The vertical singlet–triplet gap of hydrogen sulfide, by partitioning

Hydrogen sulfide, H₂S, lies in the yz plane, with z pointing from S along the bisector of its two equal bonds. It has S–H = 1.35 Å and ∠HSH = 92°. Ĥ is the Coulomb Hamiltonian of 8 electrons (10 more are frozen) in 6 orbitals: 4a₁² 2b₂² 5a₁² 2b₁² of Hartree–Fock (RHF) in cc-pVDZ, and the 2 virtual combinations closest to the STO-3G space. Its rounded integrals define a finite-basis problem, not the continuum one. Energies are in mEh, with totals counted from E(RHF) = −398.694 Eh. The Fock levels are 4a₁ −976 (73% on S), 2b₂ −581 (52% on H), 5a₁ −495 (79% on S), 2b₁ −380 (100% on S), 3b₂ 370 (52% on S) and 6a₁ 446 (52% on H). Percentages are uncertified weights of orbitals on sets of like atoms and, below, of vectors in excitations i → a of the RHF determinant (only the largest are listed). The active orbitals are then relaxed to minimize the mean energy of the two states below (CASSCF), and keep their names.

Bound G = E(triplet) − E(singlet) between the lowest states of each spin in these orbitals (labels in C₂v), from growing sets of perturbatively selected configurations. Bounds are rounded outwards. Widths are taken from the printed bounds; other table entries, intermediate steps and diagnostics use unrounded values.

As an exception, the bounds on G come from the printed bounds on the two energies. The Ritz bound U is rounded up.

Each set starts from the heaviest configuration in its spin's lowest state, as found by an untimed diagonalization. The kept configurations give a Ritz bound U, with residual r. Replacing Ĥ's block among the others by anything smaller gives a lower bound, as a small Schur complement. Two choices are a flat floor q, and a scaled diagonal U + κ(D − U), with D each configuration's mean energy. The best q and κ are found from that whole block, and proved by Cholesky factorizations. For small r, the scaled bound is usually about U − e₂/κ, where e₂ = Σr²/(D − U) is the second-order correction.

The singlet (37 ¹A₁ states) starts from RHF's occupations. Its largest second-order terms are 6.84 (2b₂ 5a₁ → 3b₂ 6a₁), 5.17 (5a₁² → 3b₂²) and 4.76 (2b₂² → 3b₂²). With a residual norm of 190.26 and q = 460, the flat bound is 230.60 − √(229.40² + 190.26²) ≈ −67.5.
kept | ms | U | ‖r‖ | q | flat bound | e₂ | κ | scaled bound | state that limits κ
1 | 3 | 1.2 | 190 | 460 | −67.5 | 29.8 | 0.66 | −41.5 | 29% 2b₂ → 3b₂
2 | 2 | −3.9 | 176 | 466 | −63.0 | 23.7 | 0.67 | −38.1 | 25% 2b₂ → 3b₂
4 | 2 | −11.4 | 154 | 472 | −57.1 | 17.0 | 0.70 | −35.5 | 25% 2b₁² → 3b₂²
7 | 2 | −21.2 | 108 | 487 | −43.5 | 6.91 | 0.70 | −31.1 | 38% 2b₁² → 3b₂²
11 | 2 | −26.3 | 53.0 | 490 | −31.8 | 1.96 | 0.71 | −29.2 | 40% 2b₁² → 3b₂²
17 | 3 | −28.07 | 21.2 | 519 | −28.94 | 0.194 | 0.78 | −28.33 | 20% 5a₁ 2b₁² → 3b₂² 6a₁
With 11 kept, the scaled bound is 0.94 under the uncertified −28.262, and the flat one 3.5. Plain U − e₂ is no bound: with 2 kept it gives −27.6, above that −28.262.

The triplet (26 ³A₂ states) starts from 2b₁ → 3b₂. Its largest second-order terms are 3.97 (4a₁ 2b₁ → 3b₂ 6a₁), 3.67 (2b₂² 2b₁ → 3b₂ 6a₁²) and 3.64 (2b₂ 5a₁ 2b₁ → 3b₂² 6a₁). With a residual norm of 168.20 and q = 624, the flat bound is 419.82 − √(204.18² + 168.20²) ≈ 155.2.
kept | ms | U | ‖r‖ | q | flat bound | e₂ | κ | scaled bound | state that limits κ
1 | 2 | 215.7 | 168 | 624 | 155.2 | 24.2 | 0.66 | 180.7 | 38% 2b₂ 2b₁ → 3b₂²
4 | 2 | 212.6 | 162 | 651 | 158.9 | 21.0 | 0.73 | 184.6 | 49% 2b₂ 2b₁ → 3b₂²
7 | 2 | 208.8 | 151 | 655 | 162.4 | 17.7 | 0.74 | 185.3 | 52% 2b₂ 2b₁ → 3b₂²
8 | 2 | 205.2 | 140 | 663 | 165.3 | 14.1 | 0.76 | 186.8 | 49% 2b₂ 2b₁ → 3b₂²
11 | 2 | 201.5 | 128 | 667 | 168.3 | 11.0 | 0.78 | 187.5 | 53% 2b₂ 2b₁ → 3b₂²
12 | 2 | 196.8 | 93.1 | 671 | 178.2 | 5.33 | 0.80 | 189.9 | 49% 2b₂ 2b₁ → 3b₂²
With 11 kept, the scaled bound is 3.4 under the uncertified 190.931, and the flat one 23. Plain U − e₂ is no bound: with 1 kept it gives 191.5, above that 190.931.

Factorizations show that no other symmetry of either spin in this space falls below its bound. Row by row, with the better lower bound, G lies in [179.5, 257.2], [188.5, 250.7], [196.7, 244.3], [208.0, 236.3], [213.8, 230.7] and [217.97, 225.13]. The last is [5.93, 6.13] eV, with a width of 3.3% of the uncertified |G| = 219.2 mEh. In this space the singlet is lower, as row 1 is the first to show.

Varying ∠HSH, with new orbitals and about 45% kept:
∠HSH | singlet | energy | triplet | energy | G
92° | ¹A₁, 97% RHF's occupations | [−28.33, −28.07] | ³A₂, 98% 2b₁ → 3b₂ | [189.9, 196.8] | [217.97, 225.13]
110° | ¹A₁, 98% RHF's occupations | [−16.26, −15.96] | ³B₁, 97% 2b₁ → 6a₁ | [191.1, 194.1] | [207.06, 210.36]
130° | ¹A₁, 97% RHF's occupations | [8.42, 8.93] | ³B₁, 97% 2b₁ → 6a₁ | [169.2, 172.5] | [160.27, 164.08]
150° | ¹A₁, 96% RHF's occupations | [48.16, 48.82] | ³B₁, 97% 2b₁ → 6a₁ | [155.6, 159.9] | [106.78, 111.74]
170° | ¹A₁, 96% RHF's occupations | [89.58, 90.16] | ³B₁, 98% 2b₁ → 6a₁ | [154.2, 156.6] | [64.04, 67.02]

So G falls at each step from 92° to 170°.